Density-matrix conditions for a C₁₂H₁₂ non-Kekulé diradical with one hexagon in the Hubbard model

The molecule is C₁₂H₁₂, with the SMILES [CH2]C([CH2])=C(C=C)c1ccccc1. Its 12 carbons, numbered in that order, have one π orbital each, and the 12 bonds are 1–2–3, 4–5–6, 7–8–9–10–11–12, 2–4, 4–7 and 7–12. The Hamiltonian is H = −t Σ hᵢⱼ + U Σ nᵢ↑nᵢ↓, where hᵢⱼ = Σσ (c†ᵢσ cⱼσ + h.c.) hops along a bond. Here t = 1 and U = 2, so energies are in units of t.

We bound E₀, the lowest energy of this finite lattice model with 12 π electrons and any spin, by minimizing ⟨H⟩ under conditions that every two-electron density matrix obeys. The dual solutions are verified in interval arithmetic.

Bounds are rounded outwards (lower ones down, upper ones up, after a tiny safety margin that can shift even round values). Gaps, gains and their percentages come from the printed numbers.

The Hückel levels are ±2.274, ±1.820, ±1.232, ±1 (twice) and 0 (twice), so 12 free electrons leave an open shell, with two in the two orbitals at 0. The best determinant found, with Sᶻ = 1, gives E₀ ≤ −9.256 and a Lanczos vector of spin 1 over 853,776 determinants gives E₀ ≤ −9.914, a correlation energy of 0.658.

Averaged over spin rotations and the four permutations of the atoms that preserve H, the one- and two-electron density matrices have 2415 distinct entries, which fix ⟨H⟩ and are tied by ⟨Σnᵢ⟩ = 12 and ⟨c†c(Σnᵢ − 12)⟩ = 0. Condition D asks for ⟨A†A⟩ ≥ 0 for every combination A of products cc, which gives blocks of 78 singlet and 66 triplet pairs. Alone, it lets all 66 electron pairs take the ground state of two electrons with the one-body terms divided by 11. That energy is at least −0.3801 for a singlet and −0.3722 for a triplet, so E₀ ≥ 66×(−0.3801) = −25.0866. This puts 10.07 electrons in one orbital.

Q does the same for c†c†, and G for c†c less a constant, with 144 charge and 144 spin operators. T1 and T2 ask for ⟨A†A + AA†⟩ ≥ 0 with A made of ccc or of c†cc, in which three-electron terms cancel. Here their terms lie on at most two atoms or on one of the 15 connected triples. Symmetry splits the blocks further.

conditions | largest block | seconds | E₀ ≥ | gap/correlation energy
DQ | 49 | 5.4 | −11.737 | 277%
DG | 86 | 15 | −10.182 | 41%
DQG | 86 | 19 | −10.129 | 33%
DQG + T1 | 96 | 22 | −10.065 | 23%
DQG + T2 terms within a bond | 86 | 19 | −10.129 | 33%
DQG + T2 terms on any two atoms | 240 | 28 | −10.061 | 22%
DQG + T1 + T2 | 297 | 45 | −10.006 | 14%

The optima found violate the missing conditions by these lowest eigenvalues, for A with a unit vector of coefficients over distinct products of spin orbitals.

optimum | Q (singlet, triplet) | G (charge, spin) | T1 (spin ½, 3/2) | T2 (spin ½, 3/2)
D | −4.7, −4.7 | −18, −50 | −3.8, −2.7 | −24, −23
DQ | imposed | −0.49, −0.44 | −0.092, −0.035 | −0.48, −0.37
DG | −0.062, −0.0097 | imposed | −0.040, −0.014 | −0.060, −0.016
DQG | imposed | imposed | −0.0091, −0.013 | −0.014, −0.014
DQG + T1 | imposed | imposed | imposed | −0.011, −0.0096

A most violated T2 operator at the DQG optimum has 0%, 95% and 5% of its weight on one, two and three atoms. Of the 0.123 that T1 and T2 gain together, T1 alone brings 52% and T2 within bonds 0%. Taking one block out of DQG lowers its unrounded bound by 0.273 for G's spin block, 0.119 for G's charge block, 0.041 for D's singlets, 0.041 for Q's singlets, 0.001 for D's triplets and 0.001 for Q's triplets. Some of the uncertified optimal moments compare with the symmetry-averaged trial state's as follows.

moment | DQ | DQG | all five | trial state
⟨n₁↑n₁↓⟩ | 0.052 | 0.090 | 0.095 | 0.099
⟨n₂↑n₂↓⟩ | 0.094 | 0.176 | 0.185 | 0.188
⟨n₄↑n₄↓⟩ | 0.071 | 0.145 | 0.162 | 0.170
⟨n₅↑n₅↓⟩ | 0.085 | 0.163 | 0.168 | 0.171
⟨n₆↑n₆↓⟩ | 0.067 | 0.118 | 0.126 | 0.130
⟨h₁₂⟩ | 1.184 | 1.147 | 1.144 | 1.153
⟨h₂₄⟩ | 0.750 | 0.853 | 0.877 | 0.857
⟨h₄₅⟩ | 0.978 | 1.009 | 1.010 | 1.006
⟨h₄₇⟩ | 0.854 | 0.861 | 0.870 | 0.832
⟨h₅₆⟩ | 1.518 | 1.458 | 1.466 | 1.483
⟨S₁·S₂⟩ | −0.629 | −0.271 | −0.250 | −0.242
⟨S₂·S₄⟩ | −0.245 | −0.137 | −0.132 | −0.121
⟨S₄·S₅⟩ | −0.426 | −0.195 | −0.181 | −0.169
⟨S₄·S₇⟩ | −0.323 | −0.128 | −0.124 | −0.104
natural occupation 5 | 1.928 | 1.902 | 1.903 | 1.908
natural occupation 6 | 1.000 | 1.000 | 1.000 | 1.000
natural occupation 7 | 1.000 | 1.000 | 0.999 | 1.000
natural occupation 8 | 0.072 | 0.098 | 0.097 | 0.092

As U varies, the first three rungs give these lower bounds.

U | best determinant | trial spin | E₀ ≤ | DQ | DG | DQG | last gap/correlation energy
−4 | −29.280 | 0 | −30.801 | −264.001 | −31.450 | −31.323 | 34%
1 | −11.898 | 1 | −12.075 | −12.834 | −12.160 | −12.140 | 37%
2 | −9.256 | 1 | −9.914 | −11.737 | −10.182 | −10.129 | 33%
4 | −5.568 | 1 | −6.801 | −10.258 | −7.416 | −7.333 | 43%
8 | −2.942 | 1 | −3.857 | −8.450 | −4.620 | −4.551 | 76%
16 | −1.492 | 1 | −2.004 | −6.466 | −2.579 | −2.547 | 106%